Classical spins with Dzyaloshinskii–Moriya and compass terms on the lattice of corner-sharing octahedra, with J₁, D₁ and K₂

The infinite lattice of corner-sharing octahedra consists of the integer points (x, y, z) with exactly one odd coordinate, with metric R² = x² + y² + z². Each site has a classical unit vector S in three dimensions, and each pair of class 1 has the energy J₁ S·S′ + D₁ n·(S×S′) and each pair of class 2 has the energy K₂(n·S)(n·S′). For the separation (x, y, z) from S to S′, n is the shortest integer vector along it.

class | R² | example | pairs per site
1 | 2 | (1,0,0) to (0,1,0) | 4
2 | 4 | (0,1,0) to (2,1,0), ends share 2 class-1 neighbours | 2

Bound the ground-state energy per site, E₀, for (J₁, D₁, K₂) = (−5, −1, 3), (5, −5, 1), (1, 5, 3) and (−1, 3, 2).

Decimal bounds are rounded outwards (lower ones down, upper ones up). Gaps come from the printed bounds.

The Luttinger–Tisza method relaxes |S| = 1 on every site to ⟨|S|²⟩ = 1 on average. The energy is then a quadratic form in Fourier modes, so E₀ ≥ min λ(k), where λ is the lowest eigenvalue of Λ = ½ Σ M e^(ik·r), summed over the separations r from one sublattice to another, with M the matrix of a bond S·MS′. Here k·r = ux + vy + wz, and the sublattices are those of (0,0,1), (0,1,0) and (1,0,0). The nonzero upper entries are
Λ(1x,1x) = Λ(2x,2x) = K₂ cos 2u
Λ(1x,2x) = Λ(1y,2y) = Λ(1z,2z) = 2J₁ cos v cos w
Λ(1x,2y) = 2D₁ i cos v sin w
Λ(1x,2z) = −2D₁ i sin v cos w
Λ(1x,3x) = Λ(1y,3y) = Λ(1z,3z) = 2J₁ cos u cos w
Λ(1x,3y) = 2D₁ i cos u sin w
Λ(1y,1y) = Λ(3y,3y) = K₂ cos 2v
Λ(1y,2x) = −2D₁ i cos v sin w
Λ(1y,3x) = −2D₁ i cos u sin w
Λ(1y,3z) = 2D₁ i sin u cos w
Λ(1z,2x) = 2D₁ i sin v cos w
Λ(1z,3y) = −2D₁ i sin u cos w
Λ(2x,3x) = Λ(2y,3y) = Λ(2z,3z) = 2J₁ cos u cos v
Λ(2x,3z) = −2D₁ i cos u sin v
Λ(2y,3z) = 2D₁ i sin u cos v
Λ(2z,2z) = Λ(3z,3z) = K₂ cos 2w
Λ(2z,3x) = 2D₁ i cos u sin v
Λ(2z,3y) = −2D₁ i sin u cos v

Symmetric points of the zone, with some exact eigenvalues, are:
k₁ = (0°, 0°, 0°): K₂ − 2J₁ (×3), and six more
k₂ = (90°, 0°, 0°): −2J₁ − K₂, 0, 2J₁ − K₂, and six more
k₃ = (90°, 90°, 0°): −K₂, 0 (×2), and six more
k₄ = (90°, 90°, 90°): −K₂ (×6), 0 (×3)

For (−5, −1, 3), the largest singular value of M is √27 in class 1 and 3 in class 2, so term by term E₀ ≥ −4·√27 − 2·3 ≥ −26.79.
In floating point, λ = −18.0688, −13, −4.7016, −3 at the symmetric points. The least found is −18.3803, at k = (7.8°, 7.8°, 7.8°). A grid of N steps along each reciprocal period misses at most B(2π/N)²/8, where B sums bounds on Λ's second derivatives in those phases. With B = 39/2, the grids N = 8, 64, 8192 (refined only where needed, in interval arithmetic) have the least λ = −18.0742, −18.3785, −18.380296, and so prove E₀ ≥ −19.6, −18.402, −18.3803, in 6 s. The eigenvector there is elliptical, with axis ratio 0.94 on the first sublattice.
Noncoplanar spins with periods (2,0,0), (0,2,0), (0,0,2), pointing along [1233,−1114,1114] at (1,0,0); [1114,−1233,1114] at (0,1,0); [1114,−1114,1233] at (0,0,1), have energies per site, coupling by coupling, of (−19.9292, 0, 1.8604) and E ≤ −18.0688. Coplanar spins at azimuth k·r + φ on the site at r (one φ for each sublattice), with k = (8.1°, 8.1°, 8.1°), φ = (0°, 0°, 0°), all at polar angle 90° (as whenever none is given), turning right-handedly about (1,1,1) and averaged over a common phase, have energies (−19.6029, −0.6443, 1.9206) and E ≤ −18.3266. So −18.3803 ≤ E₀ ≤ −18.3266. Relative to the size of the upper bound, the gaps were 46% (terms) and 0.29% (Luttinger–Tisza).

For (5, −5, 1), the largest singular value of M is √75 in class 1 and 1 in class 2, so term by term E₀ ≥ −4·√75 − 2·1 ≥ −36.65.
Here λ = −9.6740, −11, −14.6510, −1 at the symmetric points. The least found is −15.2872, at k = (33.8°, 33.8°, 33.8°). With B = 75/2, the grids N = 8, 64, 8192 have the least λ = −14.9907, −15.2872, −15.2872, and so prove E₀ ≥ −17.9, −15.333, −15.2873, in 10 s. The eigenvector there is elliptical, with axis ratio 0.64 on the first sublattice.
Noncoplanar spins, optimized in the 12-site cell with periods (2,2,2), (2,−2,2), (−2,2,2) (directions not listed), have energies (0, −14.13306, −0.51791) and E ≤ −14.6509. So −15.2873 ≤ E₀ ≤ −14.6509. The gaps were 150% (terms) and 4.3% (Luttinger–Tisza).

For (1, 5, 3), the largest singular value of M is √51 in class 1 and 3 in class 2, so term by term E₀ ≥ −4·√51 − 2·3 ≥ −34.57.
Here λ = −1.2749, −11, −15.7215, −3 at the symmetric points. The least found is −15.7215, at k₃. With B = 51/2, the grids N = 8, 64, 8192 each have the least λ = −15.72146, and so prove E₀ ≥ −17.7, −15.753, −15.7215, in 2 s.
Noncoplanar spins, optimized in the 12-site cell with periods (2,2,2), (2,−2,2), (−2,2,2) (directions not listed), have energies (0, −14.0643, −1.6571) and E ≤ −15.7214. So −15.7215 ≤ E₀ ≤ −15.7214. The gaps were 120% (terms) and 0.00064% (Luttinger–Tisza, all from the grid and rounding).

For (−1, 3, 2), the largest singular value of M is √19 in class 1 and 2 in class 2, so term by term E₀ ≥ −4·√19 − 2·2 ≥ −21.44.
Here λ = −2.8284, −8.1695, −9.5440, −2 at the symmetric points. The least found is −9.7166, at k = (65.8°, 65.8°, 0°). With B = 33/2, the grids N = 8, 64, 8192 have the least λ = −9.7141, −9.7154, −9.716595, and so prove E₀ ≥ −11.0, −9.736, −9.7166, in 10 s. The eigenvector there would need |S|² = (1.26, 0.87, 0.87) on the sublattices.
Noncoplanar spins, optimized in the 12-site cell with periods (2,2,2), (2,−2,2), (−2,2,2) (directions not listed), have energies (0, −8.4270, −1.1170) and E ≤ −9.5440. So −9.7166 ≤ E₀ ≤ −9.5440. The gaps were 125% (terms) and 1.8% (Luttinger–Tisza).